Cutting linear [3]phenylene into fragments: lower bounds in the Hubbard model

The molecule is C₁₈H₁₀, with the SMILES C1=CC=C2C(=C1)C1=CC3=C4C=CC=CC4=C3C=C21. Its 18 carbons, numbered in that order, have one π orbital each, and the 22 bonds are 1–2–3–4–5–6, 7–8–…–18, 1–6, 4–18, 5–7, 7–18, 9–16 and 10–15. The Hamiltonian is H = −t Σ hᵢⱼ + U Σ nᵢ↑nᵢ↓, where hᵢⱼ = Σσ (c†ᵢσ cⱼσ + h.c.) hops along a bond. Here t = 1 and U = 8, so energies are in units of t.

We bound E₀, the lowest energy of this finite lattice model with 18 π electrons, using interacting pieces of at most six atoms.

Bounds are rounded outwards (lower ones down, upper ones up). Gaps and percentages come from the printed numbers.

From above, the best determinant found, which breaks spin symmetry with |n↑ − n↓| up to 0.94, gives −5.343 and a matrix-product state of bond dimension 200 gives E₀ ≤ −6.815, with a hopping energy of −12.9. For a lower bound, put xᵢ = nᵢ − 1 and qᵢ = xᵢ²/2. Since Σxᵢ = 0, the on-site terms equal 8Σqᵢ. If H is cut into pieces, E₀ is at least the sum of their lowest eigenvalues, each taken over all electron numbers N and spins S (Anderson's bound).

Start with the bonds. Each term is shared equally among those of the 22 pieces that contain it. Like pieces share a row.

piece | how many | N, S | energy ≥
−h₁₂ + 4(q₁ + q₂) | 6 | 2, 0 | −0.8285
−h₃₄ + 4q₃ + (8/3)q₄ | 8 | 2, 0 | −0.9368
−h₄₅ + (8/3)(q₄ + q₅) | 8 | 2, 0 | −1.0704

So E₀ ≥ −6×0.8285 − 8×0.9368 − 8×1.0704 = −21.0286. The pieces' ground states disagree: ⟨q₄⟩ is 0.090 in {3, 4} but 0.111 in {4, 18} (the symmetry-averaged trial state has 0.047). Moving a little of a term to the piece where it contributes the higher energy raises the sum.

The next table tunes the shares, then adds a free-electron piece that spans the whole graph (its minimum is −Σ|one-electron levels|), and then lets overlapping pieces trade terms Sᵢ·Sⱼ, xᵢxⱼ and longer hops that cancel in the sum.

pieces | how many | atoms in each | equal | tuned | free piece | trades | gap/hopping energy | seconds
bonds | 22 | 2 | −21.03 | −20.86 | −17.41 | −17.41 | 82% | 1.2
stars (an atom and its neighbours) | 18 | 3–4 | −11.50 | −8.94 | −8.94 | −8.91 | 16% | 2.2
connected triples | 34 | 3 | −13.00 | −11.00 | −11.00 | −10.96 | 32% | 3.2
squares and hexagons | 5 | 4–6 | −9.84 | −9.56 | −9.56 | −9.52 | 21% | 5.9
connected sets of four | 56 | 4 | −12.28 | −8.64 | −8.64 | −8.37 | 12% | 25
bonds with all their neighbours | 22 | 4–6 | −10.61 | −8.02 | −8.02 | −7.76 | 7.3% | 38

For the bonds with all their neighbours, the three steps remove 68%, 0% and 7% of the equal shares' gap. The stars end above the squares and hexagons, although the latter have up to six atoms.

Here is a whole certificate on the bonds with all their neighbours, with the shares from the column “tuned” rounded. Two pieces are left with no terms. Copies are images under the symmetries of H. A piece's slack is its mean in the symmetry-averaged trial state less its bound.

piece | copies | N, S | energy ≥ | slack
−0.5h₁₂ − 0.9h₂₃ − 0.4h₃₄ + 0.85q₁ + 7.05q₂ + 6.35q₃ − 0.2q₄ | 4 | 3, 1/2 or 5, 1/2 | −0.701 | 0.081
−0.1h₁₆ − 0.05(h₄₅ + h₅₇) − 0.15h₅₆ + 0.1q₁ + 0.05q₄ + 0.9q₅ + 1.15q₆ | 4 | 5, 1/2 | −0.140 | 0.023
−0.25(h₃₄ + h₄,₁₈ + h₅₆ + h₅₇) − 0.45h₄₅ − 0.05h₇,₁₈ + 0.3(q₃ + q₆ + q₇ + q₁₈) + 3.8(q₄ + q₅) | 2 | 6, 0 | −0.492 | 0.089
−0.2(h₃₄ + h₄₅ + h₇,₁₈ + h₁₇,₁₈) − 0.35h₄,₁₈ − 0.05h₅₇ + 0.2(q₃ + q₇) + 2.95q₄ + 0.25(q₅ + q₁₇) + 2.8q₁₈ | 4 | 6, 0 | −0.417 | 0.077
−0.05h₄₅ − 0.15(h₄,₁₈ + h₅₇ + h₇₈ + h₁₇,₁₈) − 0.25h₇,₁₈ + 0.15(q₄ + q₅ + q₈ + q₁₇) + 1.9(q₇ + q₁₈) | 2 | 6, 0 | −0.356 | 0.073
−0.15(h₄,₁₈ + h₇,₁₈) − 0.25h₁₆,₁₇ − 0.4h₁₇,₁₈ + 0.1(q₄ + q₇) + 0.15q₁₆ + 3.6q₁₇ + 2.55q₁₈ | 4 | 5, 1/2 | −0.343 | 0.059

So E₀ ≥ −4×0.701 − 4×0.140 − 2×0.492 − 4×0.417 − 2×0.356 − 4×0.343 = −8.100. The slacks of all copies add up to 1.284, which is this certificate's gap up to rounding, and 25% of that lies in the piece on {1, 2, 3, 4} and its images. The best entry in the table of all the cuts gives −7.76 ≤ E₀ ≤ −6.815.